Bounds on the spin states of ions of spin 1/2 and 3/2 joined by a ligand at 90°

The cluster has six orbitals and eight electrons, with model parameters in eV:
- ion A: orbital d₁ at ε = −1; U = 6
- ligand L: orbitals x and y at ε = −8; U = 4, J = 0.8
- ion B: orbitals d₁, d₂ and d₃ at ε = −9; U = 6, J = 1
Each atom has Σ εᵢnᵢ + U Σ nᵢ↑nᵢ↓, plus Kanamori's (U − 5J/2)nᵢnⱼ − 2J Sᵢ·Sⱼ + J(c†ᵢ↑c†ᵢ↓cⱼ↓cⱼ↑ + h.c.) for each pair of its orbitals. The hopping −t Σσ (c†ᵢσ cⱼσ + h.c.) has t = 0.57 for A(d₁)–L(x), A(d₁)–L(y) and B(d₁)–L(y); t = −0.57 for B(d₁)–L(x).

E(S) is this finite model's lowest energy with total spin S, measured from −35 eV, the rounded minimum without hopping. Which spin is lowest, and how much of the Hilbert space does a proof need?

Bounds are rounded outwards (lower ones down, upper ones up, after a tiny safety margin that can shift even round values). Unless stated otherwise, differences and percentages come from the printed numbers, and those marked ≤ are rounded up.

Write n(s) for an atom with n electrons and spin s. The atomic multiplets used below are
- A: 0(0) at 0; 1(1/2) at −1; 2(0) at 4
- L: 2(1) at −14.4; 2(0) at −12.8 and −11.2; 3(1/2) at −16; 4(0) at −16
- B: 2(1) at −15; 3(3/2) at −18; 3(1/2) at −15; 4(1) at −13; 4(0) at −11

Sort the states of spin S into classes by the multiplet on each atom. If a state's parts have lengths xₖ, then ⟨H⟩ ≥ Σ fₖxₖ² − 2Σ τₖₗxₖxₗ, where fₖ is class k's atomic energy and τₖₗ, for l < k, is the norm of the hopping between two classes. So this comparison matrix's lowest eigenvalue bounds E(S) from below. H also conserves the parity of the electron count in each of {A(d₁), L(x), L(y), B(d₁)}, B(d₂) and B(d₃), so each parity sector can have its own matrix, and E(S) is at least the least of their bounds. Numerically a lowest state lies in (even, odd, odd) for S = 1 and 2. There the matrix has 12 classes for S = 1 and four classes for S = 2.

class | A L B | f | τ to earlier rows, S = 1 | τ to earlier rows, S = 2 | x² at the bound, S = 2 | true weight
1 | 1(1/2) 4(0) 3(3/2) | 0 | – | – | 0.953 | 0.953
2 | 1(1/2) 4(0) 3(1/2) | 3 | – | no such state | – | –
3 | 1(1/2) 3(1/2) 4(1) | 5 | 0.806 to 1, 0.806 to 2 | 0.806 to 1 | 0.024 | 0.024
4 | 2(0) 3(1/2) 3(3/2) | 5 | 0.806 to 1 | 0.806 to 1 | 0.023 | 0.023
5 | 0(0) 4(0) 4(1) | 6 | 1.14 to 3 | no such state | – | –
6 | 1(1/2) 3(1/2) 4(0) | 7 | 0.806 to 2 | no such state | – | –
7 | 2(0) 3(1/2) 3(1/2) | 8 | 0.806 to 2 | no such state | – | –
8 | 2(0) 4(0) 2(1) | 8 | 0.931 to 4, 0.658 to 7 | no such state | – | –
9 | 2(0) 2(1) 4(1) | 11.6 | 0.806 to 3, 0.465 to 4, 0.658 to 7 | 0.806 to 3, 0.806 to 4 | 0.0004 | 0.0004
10 | 2(0) 2(0) 4(1) | 13.2 | 0.806 to 3, 0.658 to 4, 0.465 to 7 | no such state | – | –
11 | 2(0) 2(1) 4(0) | 13.6 | 0.806 to 6, 0.806 to 7 | no such state | – | –
12 | 2(0) 2(0) 4(1) | 14.8 | 0.806 to 3, 0.658 to 4, 0.465 to 7 | no such state | – | –

With their entries unrounded, the matrices' lowest eigenvalues are at least −0.272146 and −0.252691. Next, keep all states below a cut in f. Alone they give an upper bound. Keeping their coupling to the rest, whose own block is replaced by floors from its comparison matrix, gives a lower bound. For S = 2 the cuts keep 1, 9, 9 and 15 of 15 states. The last row is a verified diagonalization, and the others took 0.2 s in all.

method | E(1) | E(2)
classes by charge alone | ≥ −0.39503 | ≥ −0.25373
classes by multiplet | ≥ −0.27896 | ≥ −0.25373
classes by multiplet and parity | ≥ −0.27215 | ≥ −0.25270
cut at 1 eV | [−0.273, 0.001] | [−0.253, 0.001]
cut at 6 eV | [−0.25750, −0.24765] | [−0.25270, −0.24765]
cut at 10 eV | [−0.25229, −0.24765] | [−0.25270, −0.24765]
cut at 16 eV | [−0.25229, −0.25228] | [−0.25270, −0.25269]
all states | [−0.252285, −0.252284] | [−0.252691, −0.252690]

For S = 2 the multiplet bound in the sector shown is tight to 10⁻⁶ eV before rounding. The ground state is a quintet, as the same diagonalization puts the spins not shown at or above 2.584 eV, and the triplet is 0.405 to 0.407 meV higher. Given its upper bound, the rows down to the cut at 10 eV already exclude the other spin shown. Comparing the bounds by multiplet and parity with each other would wrongly favour S = 1.

With every hopping scaled, the bound by multiplet and parity and a numerical eigenvector give these brackets.

factor | E(1) | E(2) | width/|E(2)|
0.25 | [−0.01630, −0.01621] | [−0.01622, −0.01621] | ≤0.07%
0.5 | [−0.0658, −0.0644] | [−0.06451, −0.06450] | ≤0.02%
1.5 | [−0.646, −0.548] | [−0.55068, −0.55067] | ≤0.01%
2 | [−1.217, −0.936] | [−0.94069, −0.94068] | ≤0.01%